Four electrons on a sphere

Four electrons move on a continuous sphere of radius R = 1 bohr. In units of R and ħ²/mR², and with angular momenta l, H = Σ½lᵢ² + ΣV over six pairs, with V = 1/r along the chord r. E is the lowest level of symmetry ³S°.

Bounds are rounded outwards (lower ones down, upper ones up). Gaps come from the printed numbers.

Shells l = 0, 1, 2, 3, … have energies 0, 1, 3, 6, … This symmetry first occurs in the configuration sp³, and has 1, 1, 2, 2, 3, 2, 2, … multiplets at kinetic energies 3, 6, 7, 10, 11, 12, 13, … So r ≤ 2 gives E ≥ 3 + 6 × 0.5 = 6.

In Legendre polynomials 1/r = ΣPₖ and r = 4/3 − (4/5)P₁ − (4/21)P₂ − … By exchange symmetry and angular momentum J, that state and the first of some other symmetries have these numbers of pairs.
pair | J | ⟨1/r⟩ = ⟨P₀⟩ + ⟨P₁⟩ + … | ⟨r⟩ | ³S° | ⁵S° | ³P° | ¹P°
sp, antisymmetric | 1 | 1 − 1/3 = 2/3 | 8/5 | 1 | 3 | 5/2 | 3/2
sp, symmetric | 1 | 1 + 1/3 = 4/3 | 16/15 | 2 | 0 | 1/2 | 3/2
p², antisymmetric | 1 | 1 + 0 − 1/5 = 4/5 | 48/35 | 3 | 3 | 3/2 | 3/2
p², symmetric | 0 | 1 + 0 + 2/5 = 7/5 | 44/35 | 0 | 0 | 2/3 | 2/3
p², symmetric | 2 | 1 + 0 + 1/25 = 26/25 | 232/175 | 0 | 0 | 5/6 | 5/6
For ³S°, first order is 3 + 1 × (0.6667 + 2.6667 + 2.4000), so E ≤ 8.734. Bazley's V ≥ Π(ΠV⁻¹Π)⁻¹Π, with Π projecting on this configuration, puts 1/⟨r⟩ for ⟨1/r⟩, giving 3 + 1 × (0.6250 + 1.8750 + 2.1875) ≈ 7.688, but the untouched levels start at 6, so only that much is proved.

Projecting V + c on all products under a kinetic cut leaves the others above cut − 6c. For example 1/(V + 2.7) ≈ 0.280 − 0.0534P₁ − 0.0365P₂ − 0.0267P₃ − … Against Rayleigh–Ritz there, relative to the Coulomb shift 5.36:
cut | multiplets | c | lower | upper | gap | time
10 | 4 | 0.2 | 8.083 | 8.452 | 6.9% | 70 ms
13 | 11 | 0.7 | 8.186 | 8.382 | 3.7% | 0.15 s
18 | 23 | 1.6 | 8.227 | 8.376 | 2.8% | 0.43 s
25 | 52 | 2.7 | 8.263 | 8.360 | 1.8% | 2.0 s
At the last cut c = 0 would give 8.219. Altogether 8.263 ≤ E ≤ 8.360. In the trial state's main configurations, the projected (and trial) state has weight 0.939 (0.923) in sp³, 0.051 (0.064) in p³d, 0.004 (0.007) in p²df and 0.005 (0.004) in spd², and its pairs average P₁ ≈ −0.029 (−0.035), P₂ ≈ −0.110 (−0.112) and P₃ ≈ −0.005 (−0.010).

The same method encloses those other symmetries' lowest levels.
symmetry | first in | first order | lowest level | against E
⁵S° | sp³ | 3 + 1 × (2.0000 + 2.4000) ≈ 7.400 | [7.3421, 7.3470] | 0.9160 to 1.0179 below
³P° | sp³ | 3 + 1 × (1.6667 + 0.6667 + 1.2000 + 0.9333 + 0.8667) ≈ 8.333 | [7.90, 8.02] | 0.243 to 0.460 below
¹P° | sp³ | 3 + 1 × (1.0000 + 2.0000 + 1.2000 + 0.9333 + 0.8667) ≈ 9.000 | [8.39, 8.54] | 0.030 to 0.277 above